An angle-dependent inverse-square term in three dimensions

(a) In polar coordinates in three dimensions, let K = −∇² − 4/r + V(θ)/r² with V = 1 + 6 cos²θ + 16 cos⁴θ (ħ²/2m = 1). Decide whether K is bounded below, and if so enclose its lowest energy E₀.
(b) As in (a), with V = 1 + 10 cos²θ + 16 cos⁴θ.

Bounds are rounded outwards (lower ones down, upper ones up). Gaps and percentages come from the rounded numbers as printed.

(a) Let Λ be the lowest level of the angular operator H = L² + V. The radial problem has Λ/r², so by Hardy's inequality K is bounded below if Λ > −1/4, and not if Λ < −1/4. The ground state of H has no node, so work among functions of θ alone. The angular Laplacian is Δψ = ψ″ + ψ′ cot θ, with weight sin θ. With c = cos θ ∈ [−1, 1], V = 16c⁴ + 6c² + 1.

For real W(θ), integrating ‖ψ′ + Wψ‖² by parts gives H = A†A + U, with A = d/dθ + W and U = V + div W − W², where div W = W′ + W cot θ. As A†A ≥ 0, Λ ≥ inf U, and a number lies under U if the difference can be written with no negative term. With W = (bc³ + ac) sin θ, U = b²c⁸ + (2ab − b²)c⁶ + (a² − 2ab + 5b + 16)c⁴ + (−a² + 3a − 3b + 6)c² + 1 − a, and inf U is largest near a = −2.46 and b = −2.83. For W = (−29c³/10 − 49c/20) sin θ,
  div W = −29c⁴/2 + 27c²/20 + 49/20 and W² = −841c⁸/100 − 29c⁶/5 + 3283c⁴/400 + 2401c²/400
  U = 841c⁸/100 + 29c⁶/5 − 2683c⁴/400 + 539c²/400 + 69/20
  U − 69/20 = c²(c² − 1/3)²(841c²/100 + 1711/150) + c²(173/2160 − 3c²/80) ≥ 0
so Λ ≥ 69/20 = 3.45.

Take ψ = 1 − 7c²/5 + c⁴/2, so that ψ′ = (14c/5 − 2c³) sin θ. Averaging over the normalized measure, ⟨cⁿ⁺²⟩/⟨cⁿ⟩ = (n + 1)/(n + 3) and odd moments vanish, so ⟨c²⟩ = 1/3, ⟨c⁴⟩ = 1/5, ⟨c⁶⟩ = 1/7, ⟨c⁸⟩ = 1/9, ⟨c¹⁰⟩ = 1/11 and ⟨c¹²⟩ = 1/13. Then
  norm = ⟨c⁸/4 − 7c⁶/5 + 74c⁴/25 − 14c²/5 + 1⟩ = 1/36 − 1/5 + 74/125 − 14/15 + 1 = 2189/4500
  kinetic = ⟨−4c⁸ + 76c⁶/5 − 476c⁴/25 + 196c²/25⟩ = −4/9 + 76/35 − 476/125 + 196/75 = 4192/7875
  potential = ⟨4c¹² − 209c¹⁰/10 + 3921c⁸/100 − 711c⁶/25 + 54c⁴/25 + 16c²/5 + 1⟩ = 4/13 − 19/10 + 1307/300 − 711/175 + 54/125 + 16/15 + 1 = 163823/136500
and Λ ≤ (4192/7875 + 163823/136500)/(2189/4500) < 3.56153.

So K is bounded below. Its Friedrichs extension has E₀ = −16/(1 + 2√(Λ + 1/4))², which increases with Λ: E₀ ≥ −16/(1 + 2√(37/10))² > −0.68103 and E₀ ≤ −16/(1 + 2√(3037011/796796))² < −0.66513.

So −0.68103 ≤ E₀ ≤ −0.66513, a gap of 2.4% of the binding energy. Numerically (uncertified) E₀ ≈ −0.665389. On the same scale the lower bound misses it by 2.4%, and the upper by 0.039%.

(b) With c = cos θ ∈ [−1, 1], V = 16c⁴ + 10c² + 1.

With W = (bc³ + ac) sin θ, U = b²c⁸ + (2ab − b²)c⁶ + (a² − 2ab + 5b + 16)c⁴ + (−a² + 3a − 3b + 10)c² + 1 − a, and inf U is largest near a = −2.96 and b = −2.92. For W = (−59c³/20 − 59c/20) sin θ,
  div W = 59/20 − 59c⁴/4 and W² = −3481c⁸/400 − 3481c⁶/400 + 3481c⁴/400 + 3481c²/400
  U = 3481c⁸/400 + 3481c⁶/400 − 2981c⁴/400 + 519c²/400 + 79/20
  U − 79/20 = c²(c² − 1/3)²(3481c²/400 + 2521/240) + 4c²(c² − 17/96)² + 853c²/172800 ≥ 0
so Λ ≥ 79/20 = 3.95.

Take ψ = 1 − 19c²/12 + 2c⁴/3, so that ψ′ = (19c/6 − 8c³/3) sin θ. Averaging over the normalized measure, ⟨cⁿ⁺²⟩/⟨cⁿ⟩ = (n + 1)/(n + 3) and odd moments vanish, so ⟨c²⟩ = 1/3, ⟨c⁴⟩ = 1/5, ⟨c⁶⟩ = 1/7, ⟨c⁸⟩ = 1/9, ⟨c¹⁰⟩ = 1/11 and ⟨c¹²⟩ = 1/13. Then
  norm = ⟨4c⁸/9 − 19c⁶/9 + 553c⁴/144 − 19c²/6 + 1⟩ = 4/81 − 19/63 + 553/720 − 19/18 + 1 = 20879/45360
  kinetic = ⟨−64c⁸/9 + 24c⁶ − 323c⁴/12 + 361c²/36⟩ = −64/81 + 24/7 − 323/60 + 361/108 = 3389/5670
  potential = ⟨64c¹²/9 − 88c¹⁰/3 + 367c⁸/9 − 115c⁶/8 − 1703c⁴/144 + 41c²/6 + 1⟩ = 64/117 − 8/3 + 367/81 − 115/56 − 1703/720 + 41/18 + 1 = 748973/589680
and Λ ≤ (3389/5670 + 748973/589680)/(20879/45360) < 4.0580.

So K is bounded below. Its Friedrichs extension has E₀ = −16/(1 + 2√(Λ + 1/4))², which increases with Λ: E₀ ≥ −16/(1 + 2√(21/5))² > −0.6155 and E₀ ≤ −16/(1 + 2√(4677143/1085708))² < −0.6030.

So −0.6155 ≤ E₀ ≤ −0.6030, a gap of 2.1% of the binding energy. Numerically (uncertified) E₀ ≈ −0.60321. On the same scale the lower bound misses it by 2.0%, and the upper by 0.035%.